Lehmann's bounds on two ¹A₁ levels of BHe₂⁷⁺ (isosceles triangle with apex angle 45°, R = 0.8 bohr)

Two electrons move in the continuum around fixed nuclei: He(1) and He(2) are each a distance R from B, at an angle of 45°, where R = 0.8. In atomic units Ĥ = h₁ + h₂ + 1/r₁₂, with h = −∇²/2 − 2/r_He(1) − 5/r_B − 2/r_He(2). Energies omit the nuclear repulsion, 4/0.6123 + 2·10/0.8 ≈ 31.533. The point group is C2v, with He(1) at (0, 0.31, −0.41), B at (0, 0, 0.33) and He(2) at (0, −0.31, −0.41). In the sector ¹A₁ (totally symmetric), the levels are E₀ ≤ E₁ ≤ …, with each multiplet counted once. Enclose the lowest few together.

Energy bounds are rounded outwards (lower ones and ρ down, upper ones up), and certified gaps are rounded up. The height above E₀ and its percentage come from the printed bounds.

The states of h below −1.86 are counted by the eigenvalues above 1 of its Birman–Schwinger kernel. Expanding that in 1950 Sturmians, with a bound on the rest, shows that eigenvalue number 31 is at most 0.97, so there are only 30: 13×a₁ + 7×b₂ + 7×b₁ + 3×a₂. Gaussian orbitals |i⟩ approximate those, and 4×a₁ + 2×b₂ + 2×b₁ + a₂ more allow for correlation. Bounds on their residuals prove h ≥ Σ eᵢ|i⟩⟨i| − 1.86(1 − P), where P projects on all 39. These are the main ones used below, with their radius about the centre of charge, their mean inverse distance from each kind of centre (which shows where they sit) and their e:

orbital | √⟨r²⟩ | ⟨1/r_He(1)⟩ | ⟨1/r_B⟩ | e
1a₁ | 0.451 | 1.35 | 4.87 | −17.666
2a₁ | 0.656 | 2.33 | 1.71 | −10.772
3a₁ | 1.2 | 0.85 | 1.41 | −6.145
4a₁ | 1.2 | 1.18 | 1.16 | −4.997
5a₁ | 1.5 | 0.92 | 0.87 | −4.447
6a₁ | 1.4 | 0.85 | 0.85 | −4.114

Without repulsion a configuration has its bare energy, the sum of its e. A state with an electron outside P is only known to lie above −17.666 − 1.86 = −19.526, a ceiling on every bound from these orbitals. Bazley's projection restores part of the repulsion: by Cauchy–Schwarz, 1/r₁₂ is at least the operator that is (Q r₁₂ Q)⁻¹ on a set Q of configurations and 0 elsewhere, so that replacement lowers every level.

Alone in Q, a configuration is lifted by 1/⟨r₁₂⟩, which is less than its true ⟨1/r₁₂⟩, while the others stay at their bare energies. The lowest few are:

sector | configuration | bare | ⟨r₁₂⟩ | bare + 1/⟨r₁₂⟩ | ⟨1/r₁₂⟩
¹A₁ | (1a₁)² | −17.666 − 17.666 = −35.332 | 0.4521 | −33.12 | 3.04
¹A₁ | 1a₁ 2a₁ | −17.666 − 10.772 = −28.438 | 0.7823 | −27.16 | 1.75
¹A₁ | 1a₁ 3a₁ | −17.666 − 6.145 = −23.811 | 1.031 | −22.84 | 1.35
¹A₁ | 1a₁ 4a₁ | −17.666 − 4.997 = −22.663 | 1.234 | −21.85 | 1.15
¹A₁ | 1a₁ 5a₁ | −17.666 − 4.447 = −22.113 | 1.481 | −21.44 | 0.858
¹A₁ | 1a₁ 6a₁ | −17.666 − 4.114 = −21.780 | 1.369 | −21.05 | 0.861
¹A₁ | (2a₁)² | −10.772 − 10.772 = −21.544 | 0.7469 | −20.21 | 1.79

That projection supplies a ρ ≤ Eₙ. Take the lowest n Ritz functions ψ of K correlated Gaussians, with upper bounds λ and residuals r = (Ĥ − λ)ψ. If their matrix of (Ĥ − x)(Ĥ − ρ) has k negative eigenvalues, then at least k levels lie between x and ρ, so Eₙ₋ₖ > x. That is Lehmann's bound. Even with half its kinetic energy, h is certified to stay above −32. So with T the electrons' kinetic energy and any s > 0, Ĥ + c ≥ (T + s)/2 for c = 64 + s/2. Dividing the product by Ĥ + c gives a weighted bound, in which (ρ + c)μ takes the place of ‖r‖² when x is near λ, for a certified μ ≥ 2⟨r|(T + s)⁻¹|r⟩. For comparison, "one by one" estimates the gap from applying that to single functions from the top down, each taking as its ρ the better of the result for the level above and Bazley's bound on it.

¹A₁ has 17·18/2 (a₁⊗a₁) + 9·10/2 (b₂⊗b₂) + 9·10/2 (b₁⊗b₁) + 4·5/2 (a₂⊗a₂) = 253 configurations. With Q made from the lowest orbitals:

orbitals | size of Q | E₀ ≥ | E₁ ≥ | E₂ ≥
1 | 1 | −33.120 | −28.438 | −23.811
2 | 3 | −33.045 | −27.083 | −23.811
3 | 4 | −33.040 | −27.077 | −23.811
4 | 5 | −33.035 | −27.076 | −23.811
6 | 12 | −32.977 | −27.022 | −22.798
9 | 21 | −32.966 | −27.006 | −22.784
13 | 34 | −32.962 | −27.004 | −22.782
30 | 153 | −32.935 | −26.981 | −22.726
34 | 198 | −32.892 | −26.927 | −22.721
39 | 253 | −32.708 | −26.845 | −22.621

Take n = 2, ρ = −22.621, s = 20 and c = 74. In brackets is each Ritz value's gap to its weighted lower bound, with both rounded outwards:

K | λ₀ | λ₁ | seconds
8 | −32.308 (1.483) | −26.482 (4.447) | 0.2
16 | −32.420 (0.323) | −26.668 (1.118) | 0.4
32 | −32.443 (0.054) | −26.710 (0.190) | 1.1
64 | −32.4473 (0.0062) | −26.717 (0.027) | 3.3
128 | −32.44773 (0.00063) | −26.7182 (0.0028) | 12
256 | −32.447780 (0.000066) | −26.71837 (0.00031) | 44

At K = 256, the certified gaps compare with the estimates from the matrix's diagonal alone:

level | ‖r‖²/(ρ − λ) | unweighted gap | μ(ρ + c)/(ρ − λ) | weighted gap | one by one
E₀ | 3.37/9.826780 ≈ 0.34 | 0.35 | 1.24×10⁻⁵·51.379/9.826780 ≈ 6.5×10⁻⁵ | 0.000066 | 0.00010
E₁ | 3.36/4.09737 ≈ 0.82 | 0.83 | 2.39×10⁻⁵·51.379/4.09737 ≈ 0.00030 | 0.00031 | 0.00030

level | leading configurations (uncertified) | best enclosure | height above E₀
E₀ | (1a₁)² 98% | [−32.447846, −32.447780] | —
E₁ | 1a₁ 2a₁ 97% | [−26.71868, −26.71837] | [5.729100, 5.729476] (±0.0033%)